The Hartree–Fock weight in all-trans-decapentaene, from energy moments

All-trans-decapentaene, C₁₀H₁₂, has the SMILES C=C/C=C/C=C/C=C/C=C, whose order numbers its heavy atoms. It is held planar, with these (y, z) in Å and their images under (y, z) → (−y, −z): C1 (−0.24, 5.55), C2 (0.39, 4.35), C3 (−0.29, 3.07), C4 (0.35, 1.88), C5 (−0.32, 0.60), H on C1 (−1.33, 5.62), H on C1 (0.31, 6.48). The other hydrogens lie on the outer bisectors, with C–H = 1.09 Å. Ĥ is the Coulomb Hamiltonian of 8 of its 10 valence π electrons (64 electrons in all are frozen) in 8 orbitals: π₂² π₃² π₄² π₅² of Hartree–Fock (RHF) in 6-31G, and the lowest 4 of the 5 virtual π combinations closest to the STO-3G space. Its rounded integrals define a finite-basis problem, not the continuum one. Energies are in mEh, with totals counted from E(RHF) = −385.443 Eh. The Fock levels are π₂ −449 (17% each on C3 and C8), π₃ −397 (17% each on C2 and C9), π₄ −330 (18% each on C1 and C10), π₅ −255 (15% each on C3 and C8), π₆ 130 (15% each on C3 and C8), π₇ 223, π₈ 312 (18% each on C2 and C9) and π₉ 385 (17% each on C3 and C8). Percentages are uncertified weights of orbitals on atoms and, below, of vectors in excitations i → a of the RHF determinant (only the largest are listed).

ψ is the lowest of 900 ¹Ag states (in C₂h), with energy E₀. Bound w = |⟨Φ|ψ⟩|², for the RHF determinant Φ, from its Lanczos coefficients a_k (diagonal) and b_k, which encode its energy moments, and a sharp floor under the second level. Bounds are rounded outwards. Widths are taken from the printed bounds; other table entries, intermediate steps and diagnostics use unrounded values.

As exceptions, (V/D)², the share of the variance and the share of the slack come from the printed numbers.

The second ¹Ag level (27% π₅² → π₆²), rounded down, is β = 175. A verified Cholesky factorization of Ĥ − β plus a rank-one term proves that only ψ lies below it (this step needs the whole matrix, and is not timed below). So w is Φ's whole weight below 175. These are the heaviest excitations in ψ, each with the norm V and mean energy D of its part of ĤΦ, and the first-order weight (V/D)² (all uncertified):
excitation | coupling V | energy D | (V/D)² | weight in ψ
π₅² → π₆² | 45 | 438 | 0.011 | 0.020
π₄ π₅ → π₆ π₇ | 64 | 715 | 0.0080 | 0.020
π₃ π₅ → π₆ π₈ | 60 | 841 | 0.0051 | 0.012
π₂ π₅ → π₆ π₉ | 56 | 941 | 0.0035 | 0.0082
π₃ π₄ → π₇ π₈ | 56 | 1053 | 0.0028 | 0.0073

Their V² make up 29% of the variance, b₁² = 234.12². With a₁ = 0, Cantelli's inequality gives w ≥ 175²/(175² + 234.12²) ≈ 0.358. Next, a₂ = 715.07, so the Ritz values are 357.535 ∓ √(357.535² + 234.12²) = −69.83 and 784.90. As E₀ is below the first, averaging (Ĥ − 784.90)² in Φ gives w ≤ (234.12² + 784.90²)/854.73² ≈ 0.919 (Gauss). For the other side, the pivots of the Lanczos matrix minus β start from d₁ = −175, with d₂ = 715.07 − 175 + 234.12²/175 = 853.3. Closing the chain with a* = β + b₂²/d₂ = 175 + 366.71²/853.3 = 332.6 makes β an eigenvalue, with the levels −106.4, 175 and 979.1 (Gauss–Radau) and the lowest eigenvector (1, −0.4545, 0.3796). No spectrum with these moments has less weight below β (Chebyshev–Markov–Stieltjes), so w ≥ 1/(1 + 0.4545² + 0.3796²) ≈ 0.740.

Repeating this for 9 steps (3 ms to find a_k and b_k), the lowest levels also enclose E₀ (Lehmann, Ritz). The last column uses the uncertified w = 0.8700:
k | a_k | b_k | d_k | a* | E₀ ≥ | E₀ ≤ | w ≥ | w ≤ | width/(1 − w)
1 | 0 | 234 | −175 | −138 | −313.3 | 0 | 0.358 | 1 | 4.9
2 | 715 | 367 | 853 | 333 | −106.5 | −69.8 | 0.740 | 0.919 | 1.4
3 | 1231 | 573 | 898 | 540 | −86.7 | −79.2 | 0.839 | 0.891 | 0.40
4 | 1415 | 773 | 874 | 858 | −83.7 | −81.3 | 0.860 | 0.880 | 0.15
5 | 1690 | 815 | 831 | 974 | −82.99 | −82.20 | 0.8666 | 0.8746 | 0.062
6 | 1946 | 915 | 972 | 1036 | −82.77 | −82.48 | 0.8689 | 0.8722 | 0.025
7 | 1839 | 896 | 802 | 1176 | −82.700 | −82.600 | 0.8696 | 0.8710 | 0.011
8 | 2056 | 1039 | 881 | 1400 | −82.682 | −82.643 | 0.86989 | 0.87047 | 0.0045
9 | 2221 | 1047 | 821 | 1511 | −82.676 | −82.661 | 0.86997 | 0.87021 | 0.0018

At k = 3, 60% of the slack is in the lower bound, whose spectrum puts 0.083 at 175. The true second level has 0.015, and the heaviest excited levels have 0.015 at 175 (27% π₅² → π₆²), 0.021 at 341 (29% π₅² → π₆²) and 0.015 at 610 (9.9% π₂ π₃ → π₆ π₇), uncertified. Lowering β to 46 or −31 would leave w ≥ 0.741 or 0.399. Knowing E₀ = −82.67 would give Eckart's w ≥ 175/257.67 ≈ 0.679, and Gordon's w ≤ 1/(1 + (82.67/234.12)²) ≈ 0.890, and then [0.847, 0.877] at k = 2, [0.8658, 0.8722] at k = 3 and [0.8688, 0.8708] at k = 4.